A ring of 20 squares around 1/4 of a flux quantum

· A B C D · ·
· E ○ ○ F · ·
· G H ○ I J ·
K L M ○ ○ N O
· P Q R S T ·

A flux f = 1/4 threads the hole ○, and the lettered unit squares are field-free, with Neumann walls. Bound the lowest eigenvalue λ₁ of the continuum magnetic Laplacian.

Bounds, including those on the difference between two levels, are rounded outwards (lower ones down, upper ones up). Gaps and that difference come from the printed bounds.

For an upper bound, let ψ have constant modulus, and let its phase change only across the strips from the hole to the outside: B, C, E, F, R and S of length 1; GH, IJ and NO of length 2; DFI, HMQ and KLM of length 3. They cross at right angles in F, H, I and M, and add like resistors, to Σ1/length = 17/2, so λ₁ ≤ (π/2)²/(20×17/2) ≤ 0.0146.

From below, split ψ into its means on the squares and a remainder, which costs at least π². That gives 1/λ₁ ≤ 1/a + 1/π², where a is the lowest level of the squares' graph Laplacian, with the phase π/2 on QR. Less 0.00846, that matrix has these Gaussian pivots:

square | neighbours | diagonal | pivot
A | B E | 1.99154 | 1.992
B | A C | 1.99154 | 1.489
C | B D | 1.99154 | 1.320
D | C F | 1.99154 | 1.234
E | A G | 1.99154 | 1.181
F | D I | 1.99154 | 1.145
G | E H L | 2.99154 | 2.118
H | G M | 1.99154 | 1.519
I | F J | 1.99154 | 1.104
J | I N | 1.99154 | 1.085
K | L | 0.99154 | 0.992
L | G K M P | 3.99154 | 2.349
M | H L Q | 2.99154 | 1.590
N | J O T | 2.99154 | 2.063
O | N | 0.99154 | 0.507
P | L Q | 1.99154 | 1.364
Q | M P R | 2.99154 | 1.012
R | Q S | 1.99154 | 1.003
S | R T | 1.99154 | 0.995
T | N S | 1.99154 | 2.2×10⁻⁵

All 20 are positive, so a > 0.00846 and λ₁ ≥ 0.00845. On Crouzeix–Raviart triangles of diameter h:

h | edges | Liu's bound | linear Ritz | gap/Ritz | time
1 | 138 | 0.0094 | 0.0119 | 21% | 20 ms
1/2 | 516 | 0.01002 | 0.01099 | 8.8% | 30 ms
1/4 | 1992 | 0.01028 | 0.01067 | 3.7% | 70 ms
1/8 | 7824 | 0.01039 | 0.01055 | 1.5% | 0.4 s

Given Liu's bound on a higher level, Lehmann–Goerisch with quartic elements encloses two.

f | graph bound | given | λ₁ | λ₂ | strips' bound
1/16 | 0.000534 | λ₃ ≥ 0.217 | 0.0006607 to 0.0006609 | 0.1287 to 0.1288 | π²/10880 ≤ 0.000908
1/8 | 0.00212 | λ₃ ≥ 0.229 | 0.002638 to 0.002639 | 0.1188 to 0.1189 | π²/2720 ≤ 0.00363
1/4 | 0.00845 | λ₃ ≥ 0.262 | 0.01046 to 0.01047 | 0.09275 to 0.09276 | π²/680 ≤ 0.0146
3/8 | 0.0184 | λ₃ ≥ 0.293 | 0.02302 to 0.02303 | 0.06726 to 0.06727 | 9π²/2720 ≤ 0.0327
7/16 | 0.0240 | λ₃ ≥ 0.304 | 0.03028 to 0.03029 | 0.05661 to 0.05662 | 49π²/10880 ≤ 0.0445
1/2 | 0.0273 | λ₃ ≥ 0.307 | 0.03470 to 0.03471 | 0.05106 to 0.05107 | π²/170 ≤ 0.0581

At f = 1/2 they avoid crossing by 0.0163 to 0.0164, and the lower quartic state has these probabilities, in percent and uncertified:

  · 4.2 2.5 0.9 0.2   ·   ·
  · 6.0   ○   ○ 0.1   ·   ·
  · 8.1 8.6   ○ 0.6 1.3   ·
9.5 9.1 8.9   ○   ○ 2.6 2.7
  · 9.3 8.7 7.3 5.4 4.0   ·